A waveguide of width 4 with three bulges

x | 0 | 2 | 4 | 8 | 14 | 18 | 21 | 22 | 24 | 26 | 32 | 35
ceiling | 4 | 5 | 5 | 5 | 8 | 11 | 9 | 7 | 5 | 9 | 8 | 8
floor | 0 | 0 | 1 | 2 | 3 | 4 | 3 | 2 | 3 | 4 | 3 | 4

Two hard walls run straight between these heights, and level beyond them. Bound the eigenvalues λₙ of −∇² below the continuum.

Bounds are rounded outwards (lower ones down, upper ones up), and all levels with the potential V are rounded down. Gaps and percentages come from the printed numbers, and those over 300% keep two significant digits.

The continuum's edge is π²/16 = 0.6168503. A cross-section of width w costs at least V = π²/w², so the lowest level of −f″ + Vf is a lower bound. Trial states f(x) times the local transverse ground state instead see W = V + (π²(a² + ab + b²)/3 + (a − b)²/4)/w², where a and b are the floor's and ceiling's slopes. So every level of −f″ + Wf is an upper bound (Born–Huang).

x | w | a, b | Ww²
0 to 2 | 4 to 5 | 0, 1/2 | 13π²/12 + 1/16 = 10.75
2 to 4 | 5 to 4 | 1/2, 0 | 13π²/12 + 1/16 = 10.75
4 to 8 | 4 to 3 | 1/4, 0 | 49π²/48 + 1/64 = 10.09
8 to 14 | 3 to 5 | 1/6, 1/2 | 121π²/108 + 1/36 = 11.09
14 to 18 | 5 to 7 | 1/4, 3/4 | 61π²/48 + 1/16 = 12.61
18 to 21 | 7 to 6 | −1/3, −2/3 | 34π²/27 + 1/36 = 12.46
21 to 22 | 6 to 5 | −1, −2 | 10π²/3 + 1/4 = 33.15
22 to 24 | 5 to 2 | 1/2, −1 | 5π²/4 + 9/16 = 12.90
24 to 26 | 2 to 5 | 1/2, 2 | 11π²/4 + 9/16 = 27.70
26 to 32 | 5 | −1/6, −1/6 | 37π²/36 = 10.14
32 to 35 | 5 to 4 | 1/3, 0 | 28π²/27 + 1/36 = 10.26

At the energy edge − κ², the solution that decays on the left starts with f′/f = κ. By Sturm, a level lies lower exactly if f has a node or ends with f′/f < −κ. In unit steps, integrate with each step's least V at κ = 0.57, and with its largest W at κ = 0.42. The integration carries unrounded values.

to x | w there | least V | f′/f | largest W | f′/f
1 | 9/2 | 0.487 | 0.491 | 0.672 | 0.457
2 | 5 | 0.395 | 0.400 | 0.531 | 0.377
3 | 9/2 | 0.395 | 0.360 | 0.531 | 0.341
4 | 4 | 0.487 | 0.406 | 0.672 | 0.422
5 | 15/4 | 0.617 | 0.512 | 0.718 | 0.488
6 | 7/2 | 0.702 | 0.602 | 0.824 | 0.578
7 | 13/4 | 0.806 | 0.688 | 0.955 | 0.682
8 | 3 | 0.934 | 0.777 | 1.121 | 0.795
9 | 10/3 | 0.888 | 0.773 | 1.232 | 0.873
10 | 11/3 | 0.734 | 0.692 | 0.998 | 0.773
11 | 4 | 0.617 | 0.606 | 0.825 | 0.661
12 | 13/3 | 0.526 | 0.527 | 0.693 | 0.555
13 | 14/3 | 0.453 | 0.453 | 0.590 | 0.456
14 | 5 | 0.395 | 0.384 | 0.509 | 0.362
15 | 11/2 | 0.326 | 0.303 | 0.504 | 0.313
16 | 6 | 0.274 | 0.219 | 0.417 | 0.220
17 | 13/2 | 0.234 | 0.130 | 0.350 | 0.103
18 | 7 | 0.201 | 0.032 | 0.298 | −0.041
19 | 20/3 | 0.201 | −0.059 | 0.280 | −0.220
20 | 19/3 | 0.222 | −0.139 | 0.311 | −0.463
21 | 6 | 0.246 | −0.216 | 0.346 | −1.074
22 | 5 | 0.274 | −0.299 | 1.326 | −2.372
23 | 7/2 | 0.395 | −0.281 | 1.053 | node
24 | 2 | 0.806 | 0.211 | 3.225 | –
25 | 7/2 | 0.806 | 0.552 | 6.926 | –
26 | 5 | 0.395 | 0.425 | 2.262 | –
27 | 5 | 0.395 | 0.371 | 0.406 | –
28 | 5 | 0.395 | 0.346 | 0.406 | –
29 | 5 | 0.395 | 0.334 | 0.406 | –
30 | 5 | 0.395 | 0.328 | 0.406 | –
31 | 5 | 0.395 | 0.324 | 0.406 | –
32 | 5 | 0.395 | 0.323 | 0.406 | –
33 | 14/3 | 0.395 | 0.322 | 0.471 | –
34 | 13/3 | 0.453 | 0.364 | 0.547 | –
35 | 4 | 0.526 | 0.434 | 0.641 | –

The first ends above −0.57 with no node, so no level is below 0.2919. The second has a node, so λ₁ ≤ 0.4405. These and finer steps give these levels, where with V only the first is a bound:

step | levels with V | with W
1 | 0.2998, 0.4527, 0.4985, 0.5567, 0.6035 | 0.4373, 0.5063
1/4 | 0.3157, 0.4653, 0.5300, 0.5815 | 0.4140, 0.4964, 0.615923
1/32 | 0.3207, 0.4684, 0.5394, 0.5889 | 0.4080, 0.4939, 0.61213

Cutting off a lead 1.5 widths down with a Robin wall of coefficient κ leaves a tail that costs at least its threshold minus κ². So λₙ is at least the smaller of that and the cut region's n-th level, which finite elements bound by Lehmann–Goerisch. The same functions, with tails that decay at the rate κ, give upper bounds. Binding is the edge minus the upper bound.

n | κ | lower | upper | binding/edge | gap/binding
1 | 0.4865 | 0.380096 | 0.380098 | 38.4% | 0.00084%
2 | 0.36 | 0.487195 | 0.487196 | 21.0% | 0.00077%
3 | 0.08922 | 0.608884 | 0.608887 | 1.29% | 0.038%

Neumann cuts at x = 0 and 35 leave level 4 at or above 0.6236, so exactly three levels lie below the edge. Of the binding energies of the first three, in steps of 1/32, V gives 125%, 114% and 970%, and W gives 88%, 95% and 59%. The stepped V also has one spurious level.